Testing a trial state with one node for a sextic single well

(a) A particle on the line has H = −d²/dx² + V with V = x⁶/2 − 9x (ħ²/2m = 1). E₀ < E₁ < … are its levels. The state ψ = (x − 4/3)φ with φ = e^(−2(x − 1)²) has as many nodes as the eigenfunction of E₁, and mean energy C. Prove or refute the claim E₁ ≤ C.
(b) As in (a), with V = 2x⁶ − 9x, ψ = (x − 1)φ and φ = e^(−7(x − 1/2)²/4).

Bounds are rounded outwards (lower ones down, upper ones up), and C is rounded towards E₁. Gaps and percentages come from the rounded numbers as printed.

(a) The variational principle covers the trial state only if it is orthogonal to the exact lowest state. Here ψ′/φ = −4x² + 28x/3 − 13/3. Averaging over the normalized φ², x is Gaussian with mean 1 and variance 1/8, so ⟨x⟩ = 1, ⟨x²⟩ = 9/8, ⟨x³⟩ = 11/8, ⟨x⁴⟩ = 115/64, ⟨x⁶⟩ = 1847/512, ⟨x⁷⟩ = 2801/512 and ⟨x⁸⟩ = 35337/4096. Then
  norm = ⟨x² − 8x/3 + 16/9⟩ = 9/8 − 8/3 + 16/9 = 17/72
  kinetic = ⟨16x⁴ − 224x³/3 + 1096x²/9 − 728x/9 + 169/9⟩ = 115/4 − 308/3 + 137 − 728/9 + 169/9 = 35/36
  potential = ⟨x⁸/2 − 4x⁷/3 + 8x⁶/9 − 9x³ + 24x² − 16x⟩ = 35337/8192 − 2801/384 + 1847/576 − 99/8 + 27 − 16 = −84719/73728
so C = (35/36 − 84719/73728)/(17/72) = −767/1024 < −0.74.

Let ξ = P exp(−∫W dx) have one node. States that vanish at ξ's node form a subspace of codimension one, on which Barta's argument works on each side, so E₁ ≥ inf U with U = Hξ/ξ = V + W′ − W² + (2WP′ − P″)/P. W is chosen to cancel the pole, and primes mean d/dx. Take P = x − 1 and W = 7x²/6 + x − 13/6. Then
  2WP′ − P″ = 7x²/3 + 2x − 13/3 = (7x/3 + 13/3)(x − 1)
  V + W′ − W² = x⁶/2 − 49x⁴/36 − 7x³/3 + 73x²/18 − 7x/3 − 133/36
  U = x⁶/2 − 49x⁴/36 − 7x³/3 + 73x²/18 + 23/36
  U − 5/8 = x⁶/2 − 49x⁴/36 − 7x³/3 + 73x²/18 + 1/72 = (1/2)x²(x² − 13/6)² + (29/36)x²(x − 42/29)² + 13x²/696 + 1/72 ≥ 0
so E₁ ≥ 5/8 > 0.62. That exceeds C, so the claim is false.

A second Ritz value is always an upper bound. Take φ = e^(−3(x − 3/4)²/2) and the orthogonal χ = (x − 3/4)φ. Matrix elements are taken as (g, Hh) = ∫(g′h′ + Vgh). Averaging over the normalized φ², x is Gaussian with mean 3/4 and variance 1/6, so ⟨x⟩ = 3/4, ⟨x²⟩ = 35/48, ⟨x³⟩ = 51/64, ⟨x⁴⟩ = 739/768, ⟨x⁶⟩ = 64201/36864, ⟨x⁷⟩ = 125785/49152 and ⟨x⁸⟩ = 6991451/1769472. Then
  (φ, Hφ) = ⟨x⁶/2 + 9x² − 45x/2 + 81/16⟩ = 64201/73728 + 105/16 − 135/8 + 81/16 = −322871/73728
  (φ, Hχ) = ⟨x⁷/2 − 3x⁶/8 + 9x³ − 117x²/4 + 303x/16 − 99/64⟩ = 125785/98304 − 64201/98304 + 459/64 − 1365/64 + 909/64 − 99/64 = −1789/2048
  (χ, Hχ) = ⟨x⁸/2 − 3x⁷/4 + 9x⁶/32 + 9x⁴ − 36x³ + 303x²/8 − 45x/4 + 121/256⟩ = 6991451/3538944 − 125785/65536 + 64201/131072 + 2217/256 − 459/16 + 3535/128 − 135/16 + 121/256 = 75673/442368
  ‖χ‖² = ⟨x² − 3x/2 + 9/16⟩ = 35/48 − 9/8 + 9/16 = 1/6
The Ritz values solve (E + 322871/73728)(E − 75673/73728) = 9601563/2097152, so E₀ ≤ −123599/73728 − √((8303/3072)² + 9601563/2097152) < −5.12 and E₁ ≤ −123599/73728 + √((8303/3072)² + 9601563/2097152) < 1.78.

So 0.62 ≤ E₁ ≤ 1.78, a gap of 17% of the spacing E₁ − E₀ (6.66). Numerically (uncertified) E₁ ≈ 1.300. On the same scale the lower bound misses it by 10%, and the upper by 7.2%.

(b) Here ψ′/φ = −7x²/2 + 21x/4 − 3/4. Averaging over the normalized φ², x is Gaussian with mean 1/2 and variance 1/7, so ⟨x⟩ = 1/2, ⟨x²⟩ = 11/28, ⟨x³⟩ = 19/56, ⟨x⁴⟩ = 265/784, ⟨x⁶⟩ = 9283/21952, ⟨x⁷⟩ = 3277/6272 and ⟨x⁸⟩ = 60071/87808. Then
  norm = ⟨x² − 2x + 1⟩ = 11/28 − 1 + 1 = 11/28
  kinetic = ⟨49x⁴/4 − 147x³/4 + 525x²/16 − 63x/8 + 9/16⟩ = 265/64 − 399/32 + 825/64 − 63/16 + 9/16 = 19/16
  potential = ⟨2x⁸ − 4x⁷ + 2x⁶ − 9x³ + 18x² − 9x⟩ = 60071/43904 − 3277/1568 + 9283/10976 − 171/56 + 99/14 − 9/2 = −15721/43904
so C = (19/16 − 15721/43904)/(11/28) = 36415/17248 < 2.12.

Take P = x − 2/3 and W = 3x²/2 + 3x/2 − 5/3. Then
  2WP′ − P″ = 3x² + 3x − 10/3 = (3x + 5)(x − 2/3)
  V + W′ − W² = 2x⁶ − 9x⁴/4 − 9x³/2 + 11x²/4 − x − 23/18
  U = 2x⁶ − 9x⁴/4 − 9x³/2 + 11x²/4 + 2x + 67/18
  U − 41/12 = (x + 1/4)²[2(x² − x/4 − 1)² + 2(x − 9/8)² + 809/23264] + (4761/93056)(x − 130/207)² ≥ 0
so E₁ ≥ 41/12 > 3.41. That exceeds C, so the claim is false.

Take φ = e^(−2(x − 1/2)²) and the orthogonal χ = (x − 1/2)φ. Averaging over the normalized φ², x is Gaussian with mean 1/2 and variance 1/8, so ⟨x⟩ = 1/2, ⟨x²⟩ = 3/8, ⟨x³⟩ = 5/16, ⟨x⁴⟩ = 19/64, ⟨x⁶⟩ = 173/512, ⟨x⁷⟩ = 407/1024 and ⟨x⁸⟩ = 2025/4096. Then
  (φ, Hφ) = ⟨2x⁶ + 16x² − 25x + 4⟩ = 173/256 + 6 − 25/2 + 4 = −467/256
  (φ, Hχ) = ⟨2x⁷ − x⁶ + 16x³ − 33x² + 25x/2⟩ = 407/512 − 173/512 + 5 − 99/8 + 25/4 = −171/256
  (χ, Hχ) = ⟨2x⁸ − 2x⁷ + x⁶/2 + 16x⁴ − 41x³ + 25x² − 9x/4⟩ = 2025/2048 − 407/512 + 173/1024 + 19/4 − 205/16 + 75/8 − 9/8 = 1127/2048
  ‖χ‖² = ⟨x² − x + 1/4⟩ = 3/8 − 1/2 + 1/4 = 1/8
The Ritz values solve (E + 467/256)(E − 1127/256) = 29241/8192, so E₀ ≤ 165/128 − √((797/256)² + 29241/8192) < −2.35 and E₁ ≤ 165/128 + √((797/256)² + 29241/8192) < 4.94.

So 3.41 ≤ E₁ ≤ 4.94, a gap of 22% of the spacing E₁ − E₀ (7.03). Numerically (uncertified) E₁ ≈ 4.402. On the same scale the lower bound misses it by 14%, and the upper by 7.7%.